Three spin-½ fermions in a double well, in one dimension

Three spin-½ fermions (ħ = m = 1) move in the continuum on the whole line, in the potential v(x) = −4 exp(−(x + 1.25)²) − 4 exp(−(x − 1.25)²). They have the Rydberg-dressed repulsion w(r) = 0.5/[1 + (r/2)⁶]. E is the lowest doublet, and E′ the lowest quartet.

Bounds, including those on v and orbital energies, are rounded outwards (lower ones down, upper ones up). Gaps come from the printed numbers.

Cutting the line at ±9 with Neumann conditions can only lower E, and v ≥ −0.001 outside. With one, two or three particles out there, their repulsion dropped and the rest bounded as below, the energy is at least −5.570 − 0.001 = −5.571, −2.927 − 2 × 0.001 = −2.929 or −3 × 0.001 = −0.003. So a lower bound for |x| < 9 holds on the whole line, up to −5.571.

Inside the cuts, orbitals 1 to 4 have energies of at least −2.927, −2.731, −1.165, −0.466. Dropping w gives E ≥ −2 × 2.927 − 2.731 = −8.585.

A preliminary trial state gives E ≤ −7.75. Bazley's inequality w ≥ P[P(w + c)⁻¹P]⁻¹P − c holds for any projection P and shift c > 0. If P keeps the orbital products with energy under the cutoff −7.75 + 3c, all others stay at or above −7.75, and a finite matrix gives the bound. Projected singly, the pairs in the orbitals (1,1,2), even or odd under exchange, would trade means for harmonic means:
pair | number | ⟨w⟩ | 1/⟨1/(w + 0.3)⟩ − 0.3
(1,1) even | 1 | 0.351 | 0.285
(1,2) odd | 1.5 | 0.330 − 0.156 ≈ 0.174 | 0.135
(1,2) even | 0.5 | 0.330 + 0.156 ≈ 0.486 | 0.481
First order is about −8.585 + 0.351 + 1.5 × 0.174 + 0.5 × 0.486 ≈ −7.730. The cutoff −6.85 keeps three doublets and gives −7.805. The best trial state's main configurations in the first eight orbitals have these uncertified weights.
orbitals | energy | in that matrix's lowest state | in the best trial state
(1,1,2) | −2 × 2.927 − 2.731 = −8.585 | 1.0000 | 0.9847
(1,2,3) | −2.927 − 2.731 − 1.165 = −6.823 | left out | 0.0127
(1,1,4) | −2 × 2.927 − 0.466 = −6.320 | left out | 0.0023
all others | – | under 0.0005 | 0.0003

Rayleigh–Ritz with walls at ±9 gives upper bounds, and gaps are relative to w's effect, 0.825.
c | cutoff | Neumann states | lower | upper | gap | time
0.3 | −6.85 | 3 | −7.805 | −7.728 | 9.3% | 20 ms
0.7 | −5.65 | 13 | −7.7658 | −7.7589 | 0.84% | 30 ms
1.5 | −3.25 | 87 | −7.7610 | −7.7597 | 0.16% | 40 ms
2 | −1.75 | 235 | −7.76047 | −7.75986 | 0.074% | 60 ms
3 | 1.25 | 805 | −7.76012 | −7.75998 | 0.017% | 0.32 s
With fewer states, Neumann cuts at ±2 give −8.804 inside and −8.510 outside, and walls there give −6.493. Neumann cuts at ±3 give −7.793 inside and −5.775 outside, and walls there give −7.729. Altogether −7.76012 ≤ E ≤ −7.75998.

The same method encloses the other state.
state | bound without w (inside the cuts) | main orbitals and weight | lower | upper | minus E
lowest quartet | −6.823 | (1,2,3), 98% | −6.04338 | −6.04308 | [1.71660, 1.71704]

Other repulsions give:
w | E | E′ − E
0.05/[1 + (r/2)⁶] | [−8.49887, −8.49886] | [1.75698, 1.75701]
0.125/[1 + (r/2)⁶] | [−8.37231, −8.37229] | [1.74977, 1.74983]
0.25/[1 + (r/2)⁶] | [−8.16456, −8.16451] | [1.73835, 1.73850]
0.75/[1 + (r/2)⁶] | [−7.3696, −7.3684] | [1.69313, 1.69482]